Cluster expansion of a lattice gas on the star lattice: how to share the energy among clusters

The infinite star lattice has sites (0,−5), (−5,0), (5,0), (3,1), (1,3), (0,5), repeated with periods (4,4) and (−4,8), with metric R² = x² + xy + y². Each site has an occupation n = 0 or 1, and H = Σ V nᵢnⱼ + Σ W nᵢnⱼnₖ − Σ μ nᵢ, counting each pair once, with couplings labelled by symmetry class. W₁ acts on every image of the equilateral triangle (4,−1), (5,0), (3,1) (1/3 per site). W₂ acts on every image of the triangle (5,0), (3,1), (1,3) (2 per site).

class | R² | example | pairs per site
1 | 3 | (5,0) to (3,1) | 1
2 | 4 | (3,1) to (1,3) | 1/2
3 | 13 | (5,0) to (1,3) | 2

Bound the ground-state energy per site, E₀, for (V₁, V₂, V₃, W₁, W₂, μ) = (3, 1, 1, 1, 1, 10), (4, 3, 1, −1, 1, 9) and (8, 1, 5, −1, 1, 7).

With spatial averages θ = ⟨n⟩, P = ⟨nᵢnⱼ⟩ and T = ⟨nᵢnⱼnₖ⟩, the energy per site is E = V₁P₁ + (1/2)V₂P₂ + 2V₃P₃ + (1/3)W₁T₁ + 2W₂T₂ − μθ. If a cluster's energy ε averages to E over its symmetry images, then E₀ ≥ min ε. Equal shares divide each coefficient by the number of such terms in the cluster. Optimized shares, from a linear program, move weight between terms that are congruent under the lattice's symmetries. Consistent marginals also allow differences of congruent products that are not in H, which average to zero too. Every bound is checked exactly on all states. The clusters need not be nested, and a site's letter also stands for its value.

sites | cluster | terms in θ, P₁, P₂, P₃, T₁, T₂ | states up to symmetry
6 | a (4,−3), b (4,−1), c (5,0), d (7,0), e (3,1), f (1,3) | 6, 3, 3, 6, 1, 6 | 20
7 | a (4,−1), b (9,−1), c (5,0), d (7,0), e (3,1), f (1,3), g (−1,4) | 7, 5, 2, 6, 1, 6 | 72
10 | a (4,−3), b (4,−1), c (5,0), d (7,0), e (3,1), f (1,3), g (−3,4), k (−1,4), l (0,5), m (0,7) | 10, 6, 5, 12, 2, 12 | 288
12 | a (5,−5), b (3,−4), c (4,−3), d (4,−1), e (9,−1), f (5,0), g (7,0), k (3,1), l (8,1), m (1,3), o (−1,4), p (0,5) | 12, 12, 3, 12, 4, 12 | 752

The 6-site cluster can be checked by hand. The table below lists its states up to symmetry, with their sums of the terms in θ, P₁, P₂, P₃, T₁, T₂, and their energies.
For (3, 1, 1, 1, 1, 10), equal shares for (θ, P₁, P₂, P₃, T₁, T₂) are (−5/3, 1, 1/6, 1/3, 1/3, 1/3), which gives ε₁ ≥ −35/6. Adding (5/6)(a + d + f) − (5/6)(b + c + e), which averages to 0, gives ε₁′ ≥ −25/6.
For (4, 3, 1, −1, 1, 9), equal shares are (−3/2, 4/3, 1/2, 1/3, −1/3, 1/3), which gives ε₂ ≥ −29/6. Adding (7/9)(a + d + f) − (7/9)(b + c + e), which averages to 0, gives ε₂′ ≥ −59/18.
For (8, 1, 5, −1, 1, 7), equal shares are (−7/6, 8/3, 1/6, 5/3, −1/3, 1/3), which gives ε₃ ≥ −7/2. Adding (4/9)(a + d + f) − (4/9)(b + c + e), which averages to 0, gives ε₃′ ≥ −13/6.

abcdef | sums of its terms | 6ε₁ | 6ε₁′ | 6ε₂ | 18ε₂′ | 6ε₃ | 18ε₃′
000000 | 0, 0, 0, 0, 0, 0 | 0 | 0 | 0 | 0 | 0 | 0
000001 | 1, 0, 0, 0, 0, 0 | −10 | −5 | −9 | −13 | −7 | −13
000010 | 1, 0, 0, 0, 0, 0 | −10 | −15 | −9 | −41 | −7 | −29
000011 | 2, 0, 1, 0, 0, 0 | −19 | −19 | −15 | −45 | −13 | −39
000101 | 2, 0, 0, 0, 0, 0 | −20 | −10 | −18 | −26 | −14 | −26
000110 | 2, 0, 0, 1, 0, 0 | −18 | −18 | −16 | −48 | −4 | −12
000111 | 3, 0, 1, 1, 0, 0 | −27 | −22 | −22 | −52 | −10 | −22
001010 | 2, 1, 0, 0, 0, 0 | −14 | −24 | −10 | −58 | 2 | −10
001011 | 3, 1, 1, 1, 0, 1 | −19 | −24 | −12 | −50 | 8 | 16
001111 | 4, 1, 2, 2, 0, 2 | −24 | −24 | −14 | −42 | 14 | 42
010101 | 3, 0, 0, 2, 0, 0 | −26 | −21 | −23 | −55 | −1 | 5
010110 | 3, 1, 0, 2, 0, 0 | −20 | −25 | −15 | −59 | 15 | 37
010111 | 4, 1, 1, 3, 0, 1 | −25 | −25 | −17 | −51 | 21 | 63
011010 | 3, 3, 0, 0, 1, 0 | −10 | −25 | −5 | −57 | 25 | 51
011011 | 4, 3, 1, 2, 1, 2 | −11 | −21 | −3 | −37 | 43 | 113
011111 | 5, 3, 2, 4, 1, 4 | −12 | −17 | −1 | −17 | 61 | 175
100101 | 3, 0, 0, 0, 0, 0 | −30 | −15 | −27 | −39 | −21 | −39
100111 | 4, 0, 1, 2, 0, 0 | −35 | −25 | −29 | −59 | −7 | −5
101111 | 5, 1, 2, 4, 0, 2 | −30 | −25 | −19 | −43 | 27 | 89
111111 | 6, 3, 3, 6, 1, 6 | −13 | −13 | 1 | 3 | 79 | 237

For (3, 1, 1, 1, 1, 10), take vacancies only where x ≡ 3 mod 4 (6-site cell). Its moments (θ, P₁, P₂, P₃, T₁, T₂) are (2/3, 1/3, 1/3, 1/2, 0, 1/6), so E₀ ≤ −25/6. The table gives a lowest state of each cluster under equal shares, and its lower bounds. Gaps, in brackets, are relative to the ordering energy (a uniformly random configuration’s energy minus this one’s), −10/3 + 25/6 = 5/6. Consistent marginals gain nothing over optimized shares on these clusters.

sites | lowest state | equal | optimized
6 | 100111 | −35/6 (200%) | −25/6
7 | 1101011 | −554/105 (133%) | −25/6
10 | 1011001011 | −82/15 (156%) | −25/6
12 | 110011011011 | −5 (100%) | −25/6

So E₀ = −25/6. On 6 sites equal shares pick 100111, which, averaged over the cluster's symmetries, gives ⟨b⟩ = 1/3 but ⟨a⟩ = 1, although these are congruent.

For (4, 3, 1, −1, 1, 9), take vacancies only at (3,−4), (−1,−3), (4,−1), (7,0), (−4,3), (1,3), (0,5), (7,5), with periods (12,0), (0,12) (18-site cell). Its moments are (5/9, 2/9, 1/9, 1/3, 0, 0), so E₀ ≤ −59/18. Gaps, in brackets, are relative to the ordering energy, −29/12 + 59/18 = 31/36. Consistent marginals gain nothing over optimized shares on these clusters.

sites | lowest state | equal | optimized
6 | 100111 | −29/6 (181%) | −59/18
7 | 1101011 | −437/105 (103%) | −59/18
10 | 1011001011 | −67/15 (138%) | −59/18
12 | 110011011011 | −4 (84%) | −59/18

So E₀ = −59/18.

For (8, 1, 5, −1, 1, 7), take particles only where x + y ≡ 0 mod 2 (6-site cell). Its moments are (1/3, 0, 1/3, 0, 0, 0), so E₀ ≤ −13/6. Gaps, in brackets, are relative to the ordering energy, 4/3 + 13/6 = 7/2. Consistent marginals gain nothing over optimized shares on these clusters. An entry “same” repeats the bound to its left.

sites | lowest state | equal | optimized
6 | 100101 | −7/2 (38%) | −13/6
7 | 1100001 | −3 (24%) | −13/6
10 | 1001001001 | −14/5 (18%) | −13/6
12 | 001100001001 | −13/6 | same

So E₀ = −13/6.

The linear programs for the two largest clusters took 0.1 s on 10 sites and 0.3 s on 12 sites.